CO₃²⁹⁺ as a centred triangle: a lower bound from the local energy, built term by term

An electron moves around these fixed nuclei, with positions (x, y, z) in bohr:
  1: charge 6 at (0, 0, 0)
  2: charge 8 at (0.4, 0, 0)
  3: charge 8 at (−0.2, 0.346, 0)
  4: charge 8 at (−0.2, −0.346, 0)
E is the ground-state energy. In atomic units, without the constant repulsion between the nuclei, H = −∇²/2 + V, where V is the sum over the nuclei of −(charge)/(distance from the nucleus). Write Δ for ∇².
A variational calculation with many Gaussians gives E ≈ −80.32 (computed). The task is to prove a lower bound without a basis set.

Terms that are alike share a coefficient, and are written as sums:
  Σ is over all the nuclei
  Σ_A is over nucleus 1
  Σ_B is over nuclei 2, 3 and 4
  Σ_K is over the pairs (1, 2), (1, 3) and (1, 4), 0.40 apart
Inside a sum, a is the electron's distance from the first nucleus and b from the second. So |∇a| = 1 and Δa = 2/a, and c = ∇a·∇b is the cosine of the angle between the directions to the two nuclei. Also r² = x² + y² + z².

The local energy of φ = exp(−S) is
  W = Hφ/φ = V + ΔS/2 − |∇S|²/2.
For any state ψ, integration by parts gives ⟨ψ|H − W|ψ⟩ = ∫|∇ψ − ψ∇φ/φ|²/2 ≥ 0, so E ≥ inf W (Barta's inequality). Here S must be finite inside the region. It may have cusps, but no kink across a surface, which would add a delta function to W. W is concave in the coefficients of S, so optimizing them is a convex problem with one constraint for each configuration, and only a few constraints are active. Adding a multiple of f to S changes W at the rate Δf/2 − ∇S·∇f. It can raise the best bound by at most its coefficient times the sum of these rates, weighted by the active constraints' Lagrange multipliers. Limits are for ε → 0⁺. Where W diverges, the constraint is that its leading coefficient is not negative, and the rates are those of that coefficient. The rates use the printed coefficients. Multipliers and optimized values are only computed. The multipliers add up to 1, apart from those where W diverges, and negligible ones are left out. “Proved” means that W ≥ the bound was verified for all configurations by interval arithmetic on boxes, with 1/r as a coordinate far away, and with each pole bounded through its coefficient. Proved bounds are rounded down, and the gaps and their percentages come from the bounds and E as printed.

Start with S = α Σ_A(a) + β Σ_B(a), a product of orbitals on all the nuclei. W's poles at the nuclei must not be negative, so α ≥ 6 and β ≥ 8. But far away all the ∇a are parallel, so |∇S|² tends to at least 900, and the best bound is only −450. S needs each cusp only near its own nucleus.

Each new term comes from a scan of simple ones, with additive constants sized from the variational calculation. Every candidate in turn is added, with all the coefficients roughly optimized, and one is picked by how close its bound comes to the computed E, with a penalty for a long formula. The other candidates shown are sampled afterwards, favouring those that gain, but leaving out any that beat it or nearly tie. Pairs of the candidates shown are tried too, though some may be skipped. A pair is kept only if it looks clearly better than those tried that include the term picked and have no tiny coefficient. The search also tries dropping a term that it added earlier, or changing any additive constant in it. These tries are reported only when they are adopted.

Round 1. About 140 candidates are tried for a term γf, including these:
  f = Σ_K(ln(a + b)), Δf = Σ_K(2/(a(a + b)) + 2/(b(a + b)) − 2(1 + c)/(a + b)²).
  f = Σ_B(a²/(0.5 + a)), Δf = Σ_B(6/(0.5 + a) − 6a/(0.5 + a)² + 2a²/(0.5 + a)³).
  f = Σ_K(ln(0.1 + (a − b)²)), Δf = Σ_K(4(a − b)/(a(0.1 + (a − b)²)) − 4(a − b)/(b(0.1 + (a − b)²)) + 4(1 − c)/(0.1 + (a − b)²) + 8(a − b)²(c − 1)/(0.1 + (a − b)²)²).
  f = ln(2 Σ_A(exp(−6a)) + Σ_B(exp(−6a))).
  f = Σ_B(ln(0.2 + a)), Δf = Σ_B(2/(a(0.2 + a)) − 1/(0.2 + a)²).
  f = Σ_B(a²/(0.2 + a)), Δf = Σ_B(6/(0.2 + a) − 6a/(0.2 + a)² + 2a²/(0.2 + a)³).
With all the coefficients optimized again:
  f | best γ | bound
  Σ_K(ln(a + b)) | 3.3 | −119.4
  Σ_B(a²/(0.5 + a)) | −19 | −98.2
  Σ_K(ln(0.1 + (a − b)²)) | −1.0 | −93.3
  ln(2 Σ_A(exp(−6a)) + Σ_B(exp(−6a))) | −1.4 | −81.5
  Σ_B(ln(0.2 + a)) | 4.0 | −103.9
  Σ_B(a²/(0.2 + a)) | −23 | −114.5
Keep ln(2 Σ_A(exp(−6a)) + Σ_B(exp(−6a))), so that S = α Σ_A(a) + β Σ_B(a) + γ ln(2 Σ_A(exp(−6a)) + Σ_B(exp(−6a))).
With γ = −1.45, β = 1.27 and α = −1.64, E ≥ −81.51 is proved, which leaves a gap of 1.2 to the computed E.
At the optimum, the active constraints are:
  (1) (−0.13, 0.23, 0.1), 0.17 from nucleus 3: multiplier 0.8
  (2) (−0.26, 0.44, 0), 0.11 from nucleus 3: multiplier 0.2
  (3) (ε, 0, 0), on nucleus 1: εW → α − 5.28γ − 6 (to three digits), multiplier 0.62

Round 2. About 130 candidates are tried for a term δf, including these:
  f = Σ_B(√(0.1 + a²)), Δf = Σ_B(3/√(0.1 + a²) − a²/((0.1 + a²)√(0.1 + a²))).
  f = Σ_B(√(0.03 + a²)), Δf = Σ_B(3/√(0.03 + a²) − a²/((0.03 + a²)√(0.03 + a²))).
  f = ln(0.03 + r²), Δf = 6/(0.03 + r²) − 4r²/(0.03 + r²)².
  f = √(0.01 + r²), Δf = 3/√(0.01 + r²) − r²/((0.01 + r²)√(0.01 + r²)).
  f = Σ_A(ln(0.05 + a)), Δf = Σ_A(2/(a(0.05 + a)) − 1/(0.05 + a)²).
  f = Σ_K(a/(a + b)), Δf = Σ_K(2/(a(a + b)) − 2(2 + c)/(a + b)² − 2a/(b(a + b)²) + 4a(1 + c)/(a + b)³).
With all the coefficients optimized again:
  f | rates at (1), (2), (3) | weighted sum | best δ | bound
  Σ_B(√(0.1 + a²)) | 4.06, −14.4, 0 | 0.37 | 0.37 | −81.42
  Σ_B(√(0.03 + a²)) | 4.7, −15, 0 | 0.76 | 0.54 | −81.20
  ln(0.03 + r²) | 3.3, −33, 0 | −4.0 | −0.033 | −81.40
  √(0.01 + r²) | 1.6, −8.4, 0 | −0.4 | −0.29 | −81.36
  Σ_A(ln(0.05 + a)) | −0.16, −17, 20 | 8.9 | 0.028 | −81.36
  Σ_K(a/(a + b)) | −3.1, −0.59, 7.5 | 2.1 | 0.068 | −81.37
Keep Σ_B(√(0.03 + a²)), so that S = α Σ_A(a) + β Σ_B(a) + γ ln(2 Σ_A(exp(−6a)) + Σ_B(exp(−6a))) + δ Σ_B(√(0.03 + a²)).
With δ = 0.54, γ = −1.455, β = 0.813 and α = −1.68, E ≥ −81.23 is proved, which leaves a gap of 0.91.
At the optimum, the active constraints are:
  (1) (−0.01, 0, 0.23), 0.23 from nucleus 1: multiplier 0.48
  (2) (−0.12, 0.21, 0), 0.16 from nucleus 3: multiplier 0.4
  (3) (−0.24, 0.42, 0), 0.084 from nucleus 3: multiplier 0.1
  (4) (−0.22, 0.38, 0), 0.039 from nucleus 3: multiplier 0.02
  (5) (ε, 0, 0), on nucleus 1: εW → α − 5.28γ − 6 (to three digits), multiplier 1.1

Round 3. About 130 candidates are tried for a term ηf, including these:
  f = ln(Σ(exp(−15a))), for which, with m for the sum, ∇m = Σ((−15 exp(−15a))∇a), Δm = Σ((225 − 30/a) exp(−15a)) and Δf = Δm/m − |∇m|²/m².
  f = Σ_K((a − b)³), Δf = Σ_K(−6a²/b + 30a + 6b²/a − 30b − 12ac + 12bc).
  f = Σ_K(1/(0.03 + ab)), Δf = Σ_K(−2a/(b(0.03 + ab)²) − 2b/(a(0.03 + ab)²) − 2c/(0.03 + ab)² + 2a²/(0.03 + ab)³ + 2b²/(0.03 + ab)³ + 4abc/(0.03 + ab)³).
  f = Σ_K(b/(0.05 + a)), Δf = Σ_K(2/(b(0.05 + a)) − 2b/(a(0.05 + a)²) − 2c/(0.05 + a)² + 2b/(0.05 + a)³).
  f = ln(5 Σ_A(exp(−15a)) + Σ_B(exp(−15a))).
With all the coefficients optimized again:
  f | rates at (1), (2), (3), (4), (5) | weighted sum | best η | bound
  ln(Σ(exp(−15a))) | 59.5, −13.7, −21.0, −225, −14.9 | 0.09 | no gain (meaning under about 1% of what is left to gain)
  Σ_K((a − b)³) | −2.92, 1.50, −5.25, −11.6, 1.44 | 0.025 | no gain
  Σ_K(1/(0.03 + ab)) | 690, −210, 880, −900, −1300 | −1100 | −0.00042 | −81.03
  Σ_K(b/(0.05 + a)) | 87, 23, 21, 51, −480 | −470 | −0.0011 | −81.08
  ln(5 Σ_A(exp(−15a)) + Σ_B(exp(−15a))) | 54, 35, −20, −220, −15 | 17 | 0.0070 | −81.14
Keep Σ_K(1/(0.03 + ab)), so that S = α Σ_A(a) + β Σ_B(a) + γ ln(2 Σ_A(exp(−6a)) + Σ_B(exp(−6a))) + δ Σ_B(√(0.03 + a²)) + η Σ_K(1/(0.03 + ab)).
With η = −0.0004, δ = 0.8, γ = −1.452, β = 0.704 and α = −1.97, E ≥ −81.07 is proved, which leaves a gap of 0.75.
At the optimum, the active constraints are:
  (1) (−0.12, 0.21, 0), 0.16 from nucleus 3: multiplier 0.55
  (2) (−0.28, 0.49, 0), 0.16 from nucleus 3: multiplier 0.25
  (3) (0, 0, 0.19), 0.19 from nucleus 1: multiplier 0.14
  (4) (0, 0, 0.054), 0.054 from nucleus 1: multiplier 0.04
  (5) (−0.22, 0.37, 0), 0.031 from nucleus 3: multiplier 0.02

Round 4. About 110 candidates are tried for a term ζf, including these:
  f = Σ_K((a − b)⁴), Δf = Σ_K(8(a − b)³/a − 8(a − b)³/b + 24(1 − c)(a − b)²).
  f = ln(Σ(exp(−15a))).
  f = Σ_B(ln(0.2 + a)).
  f = ln(Σ(exp(−8a))), for which, with m for the sum, ∇m = Σ((−8 exp(−8a))∇a), Δm = Σ((64 − 16/a) exp(−8a)) and Δf = Δm/m − |∇m|²/m².
  f = ln(2 Σ_A(exp(−10a)) + Σ_B(exp(−10a))).
  f = (x³ − 3xy²)/(0.1 + r²)², Δf = −36x³/(0.1 + r²)³ + 108xy²/(0.1 + r²)³ + 24r²x³/(0.1 + r²)⁴ − 72r²xy²/(0.1 + r²)⁴.
With all the coefficients optimized again:
  f | rates at (1), (2), (3), (4), (5) | weighted sum | best ζ | bound
  Σ_K((a − b)⁴) | 0.092, −0.87, 1.5, −1.6, −7.2 | −0.16 | no gain
  ln(Σ(exp(−15a))) | −12.7, 69.7, 39.2, −177, −326 | 2.3 | no gain
  Σ_B(ln(0.2 + a)) | 17, −34, −8.0, 4.0, 67 | 1.2 | 0.017 | −81.02
  ln(Σ(exp(−8a))) | −14.4, 38.8, 24.0, −76.4, −163 | −1.2 | no gain
  ln(2 Σ_A(exp(−10a)) + Σ_B(exp(−10a))) | −2.9, 48, 26, −110, −210 | 5.4 | 0.011 | −81.00
  (x³ − 3xy²)/(0.1 + r²)² | −50, −21, 0, 0, −44 | −34 | −0.0077 | −80.91
Keep (x³ − 3xy²)/(0.1 + r²)², so that S = α Σ_A(a) + β Σ_B(a) + γ ln(2 Σ_A(exp(−6a)) + Σ_B(exp(−6a))) + δ Σ_B(√(0.03 + a²)) + η Σ_K(1/(0.03 + ab)) + ζ(x³ − 3xy²)/(0.1 + r²)².
With ζ = −0.008, η = −0.0002, δ = 0.6, γ = −1.442, β = 0.823 and α = −1.827, E ≥ −80.93 is proved, which leaves a gap of 0.61.
At the optimum, the active constraints are:
  (1) (0, 0, 0.18), 0.18 from nucleus 1: multiplier 0.62
  (2) (−0.16, 0, 0.1), 0.19 from nucleus 1: multiplier 0.19
  (3) (−0.13, 0.22, 0), 0.14 from nucleus 3: multiplier 0.1
  (4) (−0.222, 0.384, 0), 0.044 from nucleus 3: multiplier 0.05
  (5) (0, 0, 0.03), 0.030 from nucleus 1: multiplier 0.04

Round 5. About 100 candidates are tried for a term κf, including these:
  f = Σ_K(1/(a + b)), Δf = Σ_K(−2/(a(a + b)²) − 2/(b(a + b)²) + 4(1 + c)/(a + b)³).
  f = 1/Σ(a), for which, with m for the sum, ∇m = Σ((1)∇a), Δm = Σ(2/a) and Δf = 2|∇m|²/m³ − Δm/m².
  f = (x³ − 3xy²)/(0.03 + r²)², Δf = −36x³/(0.03 + r²)³ + 108xy²/(0.03 + r²)³ + 24r²x³/(0.03 + r²)⁴ − 72r²xy²/(0.03 + r²)⁴.
  f = Σ_A(1/(0.03 + a²)), Δf = Σ_A(8a²/(0.03 + a²)³ − 6/(0.03 + a²)²).
  f = ln(30 Σ_A(exp(−8a)) + Σ_B(exp(−8a))).
  f = z²/(0.01 + r²), Δf = 2/(0.01 + r²) − 14z²/(0.01 + r²)² + 8r²z²/(0.01 + r²)³.
  f = Σ_K((a − b)²/(a + b)²), Δf = Σ_K(4(a − b)/(a(a + b)²) − 4(a − b)/(b(a + b)²) + 4(1 − c)/(a + b)² − 4(a − b)²/(a(a + b)³) − 4(a − b)²/(b(a + b)³) + 12(1 + c)(a − b)²/(a + b)⁴).
The rates are left out, because not all their weighted sums are reliable.
With all the coefficients optimized again:
  f | best κ | bound
  Σ_K(1/(a + b)) | 0.0047 | −80.852
  1/Σ(a) | 0.067 | −80.854
  (x³ − 3xy²)/(0.03 + r²)² | 0.0034 | −80.883
  Σ_A(1/(0.03 + a²)) | 0.0012 | −80.792
  ln(30 Σ_A(exp(−8a)) + Σ_B(exp(−8a))) | −0.063 | −80.786
  z²/(0.01 + r²) | −0.0036 | −80.821
  Σ_K((a − b)²/(a + b)²) | no gain
Keep ln(30 Σ_A(exp(−8a)) + Σ_B(exp(−8a))), so that S = α Σ_A(a) + β Σ_B(a) + γ ln(2 Σ_A(exp(−6a)) + Σ_B(exp(−6a))) + δ Σ_B(√(0.03 + a²)) + η Σ_K(1/(0.03 + ab)) + ζ(x³ − 3xy²)/(0.1 + r²)² + κ ln(30 Σ_A(exp(−8a)) + Σ_B(exp(−8a))).
With κ = −0.06, ζ = −0.0093, η = −0.0003, δ = 0.6, γ = −1.395, β = 0.859 and α = −2.112, E ≥ −80.81 is proved, which leaves a gap of 0.49.

So far, S = −2.112 Σ_A(a) + 0.859 Σ_B(a) − 1.395 ln(2 Σ_A(exp(−6a)) + Σ_B(exp(−6a))) + 0.6 Σ_B(√(0.03 + a²)) − 0.0003 Σ_K(1/(0.03 + ab)) − 0.0093(x³ − 3xy²)/(0.1 + r²)² − 0.06 ln(30 Σ_A(exp(−8a)) + Σ_B(exp(−8a)))
gives E ≥ −80.81. The gap is 0.61% of the binding energy, −E.

The search went further. Those steps are left out, as each gained little or was not proved, but they did lead to a better bound. The best one proved is E ≥ −80.74, which leaves a gap of 0.42, and comes from
  S = −2.048 Σ_A(a) + 0.957 Σ_B(a) − 1.366 ln(2 Σ_A(exp(−6a)) + Σ_B(exp(−6a))) + 0.5 Σ_B(√(0.03 + a²)) − 0.00032 Σ_K(1/(0.03 + ab)) − 0.044(x³ − 3xy²)/(0.1 + r²)² − 0.07 ln(30 Σ_A(exp(−8a)) + Σ_B(exp(−8a))) + 0.005(x³ − 3xy²)/(0.1 + r²)³.